Energy bounds for the spin-3/2 Heisenberg chain with bonds from the substitution A → AB, B → BAA

An infinite chain has spins Sₙ of length 3/2 (ħ = 1). A bond of type A adds Sₙ·Sₙ₊₁ to H, and one of type B adds 0.5 Sₙ·Sₙ₊₁. The letters are those of the infinite word that A → AB, B → BAA generates. Bound the ground-state energy per site, e.

Bounds are rounded outwards (lower ones down, upper ones up). Gaps come from the printed bounds.

The word begins ABBAABAAABABBAAABABABBAA. The letter counts transform by [[1, 2], [1, 1]], with leading eigenvalue 1 + √2, so A and B have frequencies 2 − √2 and −1 + √2. Counting longer words in the substituted ones gives theirs likewise. Share each term equally among the windows of three spins that hold it. H is the sum of the windows' operators, so e is at least the mean of their lowest levels.

bonds | frequency | operator | lowest level
AA | (2 − √2)/2 | 0.5 S₁·S₂ + 0.5 S₂·S₃ | −3
AB | (2 − √2)/2 | 0.5 S₁·S₂ + 0.25 S₂·S₃ | −2.2953
BA | (2 − √2)/2 | 0.25 S₁·S₂ + 0.5 S₂·S₃ | −2.2953
BB | (−4 + 3√2)/2 | 0.25 S₁·S₂ + 0.25 S₂·S₃ | −1.5

So e ≥ −2.4053.

On four spins equal shares give −2.4459. Shares may depend on the word, if they still add up along the chain. These optimized and rounded ones do better:

bonds | frequency | operator | lowest level
AAA | (−4 + 3√2)/2 | 0.25 S₁·S₂ + 0.5 S₂·S₃ + 0.25 S₃·S₄ | −3
AAB | 3 − 2√2 | 0.25 S₁·S₂ + 0.4 S₂·S₃ + 0.05 S₃·S₄ | −2.1075
ABA | 3 − 2√2 | 0.35 S₁·S₂ + 0.4 S₂·S₃ + 0.35 S₃·S₄ | −3.3439
ABB | (−4 + 3√2)/2 | 0.35 S₁·S₂ + 0.4 S₂·S₃ + 0.05 S₃·S₄ | −2.4
BAA | 3 − 2√2 | 0.05 S₁·S₂ + 0.4 S₂·S₃ + 0.25 S₃·S₄ | −2.1075
BAB | (−4 + 3√2)/2 | 0.05 S₁·S₂ + 0.3 S₂·S₃ + 0.05 S₃·S₄ | −1.2571
BBA | (−4 + 3√2)/2 | 0.05 S₁·S₂ + 0.4 S₂·S₃ + 0.35 S₃·S₄ | −2.4

So e ≥ −2.3958.

From above, cut the chain into blocks in symmetrized ground states, so that cut bonds average to zero. For example, open blocks have ground energies −3.750 for A, −1.875 for B, −9.181 for AAA, −7.553 for AAB, −8.037 for ABA, −6.286 for ABB and −6.000 for BAB. Optimized cuts give e ≤ −1.647 for blocks of up to 2 spins, −2.002 for 4, −2.086 for 6 and −2.136 for 8. With up to six, the main blocks are AAABA (30% of the spins), BAAA (15%) and BAAAB (12%). After 8 substitutions A and B become blocks of 985 and 1393 spins that tile the chain with the frequencies of A and B. On them, matrix-product states of bond dimension 16 have energies of at most −2229.70 and −3155.44, so the mean energy over the mean length gives e ≤ −2.264.

In the optimized lower bounds below, each window may pass to the next any operator on their common spins, which can beat the shares printed above. A gap is the distance to −2.264, as a fraction of |e| ≈ 2.264.

spins | words | equal shares | gap | optimized | gap | time
3 | 4 | −2.4053 | 6.2% | −2.4053 | 6.2% | 0.2 s
4 | 7 | −2.4459 | 8.0% | −2.394 | 5.7% | 0.7 s
5 | 11 | −2.349 | 3.8% | −2.317 | 2.3% | 5 s

Hence −2.317 ≤ e ≤ −2.264. The lower bound comes from the optimized windows of five spins in this table, by a separate certificate that is not printed.